An electron in a fourfold-symmetric island with 9 facets

In nm, the crystal is cut out by z ≥ 0, x + y + z ≤ 11 and x + y + 3z ≤ 15, with their images under x → −x, y → −y and x ↔ y. Bound the lowest eigenvalue λ of the continuum −∇² with hard walls, and the confinement energy 38.1λ/m meV for an effective mass of m = 0.13 electron masses.

Bounds are rounded outwards (lower ones down, upper ones up). Gaps, percentages and energies in meV come from the printed bounds.

facet | copies | corners | area | distance from (0, 0, 5/2) | copies×area/distance
z = 0 | 1 | (0, −11, 0), (11, 0, 0), (0, 11, 0), (−11, 0, 0) | 242 | 5/2 | 484/5
x + y + z = 11 | 4 | (11, 0, 0), (0, 11, 0), (0, 9, 2), (9, 0, 2) | 20√3 | 17√3/6 | 480/17
x + y + 3z = 15 | 4 | (0, 0, 5), (9, 0, 2), (0, 9, 2) | 27√11/2 | 15√11/22 | 396/5

The volume is 605/3 + 680/3 + 135 = 1690/3, and a ball of that volume has a lower level (Faber–Krahn), so λ ≥ 0.3759. A trial state that is constant on scaled copies of the surface gives λ ≤ π²Σ(area/distance)/(3×volume) ≈ π²×204.24/(3×563.33), at most 1.193.

The section at height z has the area S = 242 − 44z + 2z² for 0 ≤ z ≤ 2 and 450 − 180z + 18z² for 2 ≤ z ≤ 5. By Faber–Krahn in the plane it costs at least V = (2.4048255…)²π/S, so the lowest level of −f″ + Vf is a lower bound. With each slab's least V, integrate −f″ + Vf = 0.617f downwards from f(5) = 0:

down to z | largest S | V ≥ | −f′/f
4.75 | 1.125 | 16.1 | 5.21
4.5 | 4.500 | 4.03 | 2.71
4.25 | 10.13 | 1.79 | 1.80
4 | 18.00 | 1.00 | 1.31
3.75 | 28.13 | 0.645 | 0.993
3.5 | 40.50 | 0.448 | 0.761
3.25 | 55.13 | 0.329 | 0.578
3 | 72.00 | 0.252 | 0.424
2.75 | 91.13 | 0.199 | 0.288
2.5 | 112.5 | 0.161 | 0.161
2.25 | 136.1 | 0.133 | 0.037
2 | 162.0 | 0.112 | −0.089
1.75 | 171.1 | 0.106 | −0.223
1.5 | 180.5 | 0.100 | −0.375
1.25 | 190.1 | 0.0955 | −0.560
1 | 200.0 | 0.0908 | −0.808
0.75 | 210.1 | 0.0864 | −1.18
0.5 | 220.5 | 0.0823 | −1.88
0.25 | 231.1 | 0.0786 | −3.85
0 | 242.0 | 0.0750 | −148

With no node, λ ≥ 0.617. Among states even under x → −x and y → −y, Liu's Crouzeix–Raviart bound (13160 faces) puts the first two levels above 0.710 and 1.14. Given the second, Lehmann–Goerisch turns each Ritz upper bound into a lower one, here with polynomials on 104 tetrahedra:

degree | functions | lower | upper | gap/upper | time
2 | 132 | 0.765 | 0.851 | 10% | 30 ms
3 | 452 | 0.8219 | 0.8266 | 0.57% | 80 ms
4 | 1080 | 0.82478 | 0.82555 | 0.093% | 0.2 s
6 | 3676 | 0.82528 | 0.82541 | 0.016% | 1.0 s

With 0.82528 ≤ λ ≤ 0.82541, the energy is 241.870 to 241.909 meV, of which Faber–Krahn proves 46% and the slices 75%. The lowest level that is odd under x → −x lies in [1.1812, 1.1835], by the same method, so it is 104.27 to 104.99 meV higher.